Stacking of close-packed layers, with J₁, J₂, J₃, J₄, J₅ and K

An infinite stack of close-packed layers has each layer in position A, B or C, unlike the one below. Let σᵢ = +1 if the step to layer i is A→B, B→C or C→A, and −1 otherwise. The energy is the sum over i of w = −J₁σᵢ₋₁σᵢ − J₂σᵢ₋₂σᵢ − J₃σᵢ₋₃σᵢ − J₄σᵢ₋₄σᵢ − J₅σᵢ₋₅σᵢ − Kσᵢ₋₅σᵢ₋₃σᵢ₋₂σᵢ. Bound the least energy per layer, E₀, over all sequences, for (J₁, J₂, J₃, J₄, J₅, K) = (3, −4, 4, −2, −1, −3), (−4, −3, −2, −2, −2, −2) and (6, −5, 3, −4, 1, −3).

Call a layer h if its two neighbours have the same position, and c otherwise. Then σ changes sign exactly at the h layers, so the letters fix every term. A sequence is a walk v → v′ on 16 states, the last four symbols, and w(x) is the cost of appending x. For any function u, u(v′) − u(v) telescopes, so E₀ ≥ min [w + u(v′) − u(v)] over all steps. Any cycle's mean cost is an upper bound, and the best u reaches the minimum mean cycle.

For (3, −4, 4, −2, −1, −3), no step is cheaper than appending c to hhhh, so E₀ ≥ −3 − 4 − 4 − 2 + 1 − 3 = −15. Let fₖ(v) = min [w + fₖ₋₁(v′)], with f₀ = 0, be the least cost of k steps from v.

v | w(c) | w(h) | f₁ | f₂ | f₃ | f₄
cccc | 3 | −3 | −3 | −12 | −17 | −20
ccch | −9 | 9 | −9 | −14 | −17 | −24
cchc | 5 | −5 | −5 | −8 | −15 | −20
cchh | −11 | 11 | −11 | −16 | −21 | −22
chcc | −9 | 9 | −9 | −14 | −17 | −26
chch | 3 | −3 | −3 | −10 | −15 | −20
chhc | 5 | −5 | −5 | −10 | −11 | −18
chhh | −11 | 11 | −11 | −20 | −25 | −26
hccc | −5 | 5 | −5 | −8 | −17 | −22
hcch | −1 | 1 | −1 | −10 | −15 | −20
hchc | 1 | −1 | −1 | −8 | −13 | −16
hchh | −7 | 7 | −7 | −12 | −17 | −18
hhcc | −1 | 1 | −1 | −6 | −9 | −18
hhch | −5 | 5 | −5 | −6 | −13 | −18
hhhc | 9 | −9 | −9 | −14 | −15 | −22
hhhh | −15 | 15 | −15 | −24 | −29 | −30

Cutting the walk into free pieces of k steps gives E₀ ≥ min fₖ/k = −15, −12, −29/3, −15/2. Karp's algorithm finds the cycle (cccchchhch) = 30R, which gives E₀ ≤ −5, leaving gaps of 50%, 35%, 23%, 13%. Gaps are relative to the full range of the energy per layer, from the minimum to the maximum mean cycle, 20. Take u = min [fₖ + 5k] over k = 0 to 4. Then no excess Δ = w + u(v′) − u(v) + 5 is negative:

v | u | Δ(c) | Δ(h)
cccc | −2 | 8 | 0
ccch | −4 | 0 | 12
cchc | 0 | 4 | 0
cchh | −6 | 0 | 12
chcc | −6 | 0 | 20
chch | 0 | 8 | 0
chhc | 0 | 10 | 0
chhh | −10 | 0 | 12
hccc | −2 | 0 | 8
hcch | 0 | 4 | 0
hchc | 0 | 0 | 4
hchh | −2 | 0 | 4
hhcc | 0 | 2 | 6
hhch | 0 | 0 | 8
hhhc | −4 | 18 | 0
hhhh | −14 | 0 | 20

Δ vanishes along hhch → hchc → chcc → hccc → cccc → ccch → cchc → chch → hchh → chhc → hhch, which repeats (cccchchhch), the polytype 30R with layers ABCABCBABACABCABACACBCABCACBCB, so E₀ = (J₂ + J₄ + 3J₅ + 3K − J₁ − J₃)/5 = −5. No other cycle ties. A cheapest fault, …(cccchchhch) chhch (cccchchhch)…, pays 4 on hchc → chch. Now vary J₂ alone. As E₀ is concave, certificates at the crossings and limits (not shown) prove the whole table.

a ground state | E₀ | range
(ch) = 4H | 5 + J₂ | J₂ ≤ −17
(chchh) = 10H | (3J₂ − 9)/5 | −17 ≤ J₂ ≤ −6
(cccchchhch) = 30R | (J₂ − 21)/5 | −6 ≤ J₂ ≤ −2
(cccch) = 10H | (−25 − J₂)/5 | −2 ≤ J₂ ≤ 5
(c) = 3C | −1 − J₂ | J₂ ≥ 5

For (−4, −3, −2, −2, −2, −2), no step is cheaper than appending h to cccc, so E₀ ≥ −4 − 3 − 2 − 2 − 2 − 2 = −15.

v | w(c) | w(h) | f₁ | f₂ | f₃ | f₄ | f₅ | f₆
cccc | 15 | −15 | −15 | −22 | −25 | −30 | −35 | −36
ccch | −7 | 7 | −7 | −10 | −15 | −20 | −21 | −26
cchc | 3 | −3 | −3 | −8 | −13 | −14 | −19 | −22
cchh | 5 | −5 | −5 | −6 | −11 | −14 | −17 | −22
chcc | 3 | −3 | −3 | −4 | −11 | −14 | −19 | −24
chch | 5 | −5 | −5 | −10 | −11 | −16 | −19 | −22
chhc | 7 | −7 | −7 | −10 | −13 | −18 | −23 | −24
chhh | 1 | −1 | −1 | −6 | −9 | −12 | −17 | −22
hccc | 7 | −7 | −7 | −14 | −17 | −22 | −27 | −28
hcch | 1 | −1 | −1 | −6 | −7 | −12 | −15 | −18
hchc | 3 | −3 | −3 | −8 | −13 | −14 | −19 | −22
hchh | 5 | −5 | −5 | −6 | −11 | −14 | −17 | −22
hhcc | 11 | −11 | −11 | −12 | −17 | −18 | −23 | −26
hhch | −3 | 3 | −3 | −6 | −11 | −16 | −17 | −22
hhhc | 7 | −7 | −7 | −10 | −13 | −18 | −23 | −24
hhhh | 1 | −1 | −1 | −6 | −9 | −12 | −17 | −22

So E₀ ≥ min fₖ/k = −15, −11, −25/3, −15/2, −7, −6. Karp's algorithm finds the cycle (chchhh) = 6H, which gives E₀ ≤ −11/3, leaving gaps of 61%, 39%, 25%, 21%, 18%, 13%. Gaps are relative to the full range, 56/3. Take u = min [fₖ + (11/3)k] over k = 0 to 6. Then no excess Δ = w + u(v′) − u(v) + 11/3 is negative:

v | u | Δ(c) | Δ(h)
cccc | −50/3 | 56/3 | 0
ccch | −16/3 | 0 | 44/3
cchc | −2 | 20/3 | 0
cchh | −4/3 | 16/3 | 0
chcc | −2 | 0 | 8/3
chch | −8/3 | 28/3 | 0
chhc | −14/3 | 8 | 0
chhh | 0 | 0 | 8/3
hccc | −26/3 | 8/3 | 0
hcch | 0 | 8/3 | 4/3
hchc | −2 | 20/3 | 0
hchh | −4/3 | 16/3 | 0
hhcc | −22/3 | 40/3 | 0
hhch | −4/3 | 0 | 20/3
hhhc | −14/3 | 8 | 0
hhhh | 0 | 0 | 8/3

Δ vanishes along chhh → hhhc → hhch → hchc → chch → hchh → chhh, which repeats (chchhh), the polytype 6H with layers ABCBAB, so E₀ = (J₁ + J₂ − J₃ + J₄ + J₅ + K)/3 = −11/3. No other cycle ties. A cheapest fault, …(chchhh) hchchhh (chchhh)…, pays 8/3 on chhh → hhhh. Now vary K alone.

a ground state | E₀ | range
(cccchchhhhch) = 36R | (3K − 2)/3 | K ≤ −25/6
(chchhhh) = 14H | (5K − 13)/7 | −25/6 ≤ K ≤ −3
(chchhh) = 6H | (K − 9)/3 | −3 ≤ K ≤ 0
(h) = 2H | −3 − K | K ≥ 0

For (6, −5, 3, −4, 1, −3), no step is cheaper than appending c to hhhh, so E₀ ≥ −6 − 5 − 3 − 4 − 1 − 3 = −22.

v | w(c) | w(h) | f₁ | f₂ | f₃ | f₄ | f₅ | f₆ | f₇ | f₈ | f₉
cccc | 2 | −2 | −2 | −16 | −18 | −24 | −26 | −36 | −42 | −48 | −54
ccch | −14 | 14 | −14 | −16 | −22 | −24 | −34 | −40 | −46 | −52 | −54
cchc | 2 | −2 | −2 | −8 | −10 | −20 | −26 | −32 | −38 | −40 | −46
cchh | −14 | 14 | −14 | −16 | −22 | −28 | −38 | −40 | −50 | −56 | −58
chcc | −10 | 10 | −10 | −12 | −22 | −28 | −30 | −36 | −42 | −48 | −54
chch | −2 | 2 | −2 | −8 | −18 | −20 | −30 | −36 | −38 | −44 | −50
chhc | 2 | −2 | −2 | −8 | −14 | −24 | −26 | −36 | −42 | −44 | −50
chhh | −14 | 14 | −14 | −24 | −30 | −36 | −46 | −48 | −58 | −64 | −66
hccc | −2 | 2 | −2 | −12 | −18 | −20 | −26 | −32 | −38 | −44 | −50
hcch | −10 | 10 | −10 | −12 | −18 | −20 | −30 | −36 | −42 | −48 | −50
hchc | −6 | 6 | −6 | −16 | −18 | −28 | −34 | −36 | −42 | −48 | −54
hchh | −6 | 6 | −6 | −8 | −18 | −24 | −30 | −40 | −42 | −52 | −58
hhcc | −6 | 6 | −6 | −8 | −18 | −24 | −26 | −32 | −38 | −44 | −50
hhch | −6 | 6 | −6 | −12 | −22 | −24 | −34 | −40 | −42 | −48 | −54
hhhc | 10 | −10 | −10 | −16 | −22 | −32 | −34 | −44 | −50 | −52 | −58
hhhh | −22 | 22 | −22 | −32 | −38 | −44 | −54 | −56 | −66 | −72 | −74

So E₀ ≥ min fₖ/k = −22, −16, −38/3, −11, −54/5, −28/3, −66/7, −9, −74/9. Karp's algorithm finds the cycle (cccchch) = 7H, which gives E₀ ≤ −38/7, leaving gaps of 60%, 39%, 26%, 20%, 20%, 14%, 15%, 13%, 10%. Gaps are relative to the full range, 192/7. Take u = min [fₖ + (38/7)k] over k = 0 to 9. Then no excess Δ = w + u(v′) − u(v) + 38/7 is negative:

v | u | Δ(c) | Δ(h)
cccc | −36/7 | 52/7 | 0
ccch | −60/7 | 0 | 108/7
cchc | 0 | 8/7 | 0
cchh | −88/7 | 0 | 80/7
chcc | −44/7 | 0 | 120/7
chch | −24/7 | 0 | 12/7
chhc | −4 | 64/7 | 0
chhh | −144/7 | 0 | 80/7
hccc | −12/7 | 0 | 4/7
hcch | −32/7 | 0 | 52/7
hchc | −48/7 | 0 | 104/7
hchh | −64/7 | 32/7 | 0
hhcc | −16/7 | 0 | 64/7
hhch | −52/7 | 0 | 68/7
hhhc | −12 | 176/7 | 0
hhhh | −200/7 | 0 | 192/7

Δ vanishes along chch → hchc → chcc → hccc → cccc → ccch → cchc → chch, which repeats (cccchch), the polytype 7H with layers ABCABCB, so E₀ = (J₂ + J₃ + J₄ + J₅ + 5K − 3J₁)/7 = −38/7. No other cycle ties. A cheapest fault, …(cccchch) ccchch (cccchch)…, pays 4/7 on hccc → ccch. Now vary J₃ alone.

a ground state | E₀ | range
(cch) = 6H | (3J₃ − 7)/3 | J₃ ≤ −25/3
(ccch) = 8H | (J₃ − 13)/2 | −25/3 ≤ J₃ ≤ 1
(ccchch) = 18R | (J₃ − 19)/3 | 1 ≤ J₃ ≤ 5/2
(cccchch) = 7H | (J₃ − 41)/7 | 5/2 ≤ J₃ ≤ 11/3
(cccchchhhch) = 22H | (−55 − J₃)/11 | 11/3 ≤ J₃ ≤ 22/3
(cccchchhch) = 30R | (−21 − J₃)/5 | 22/3 ≤ J₃ ≤ 49/6
(chh) = 9R | (7 − 3J₃)/3 | J₃ ≥ 49/6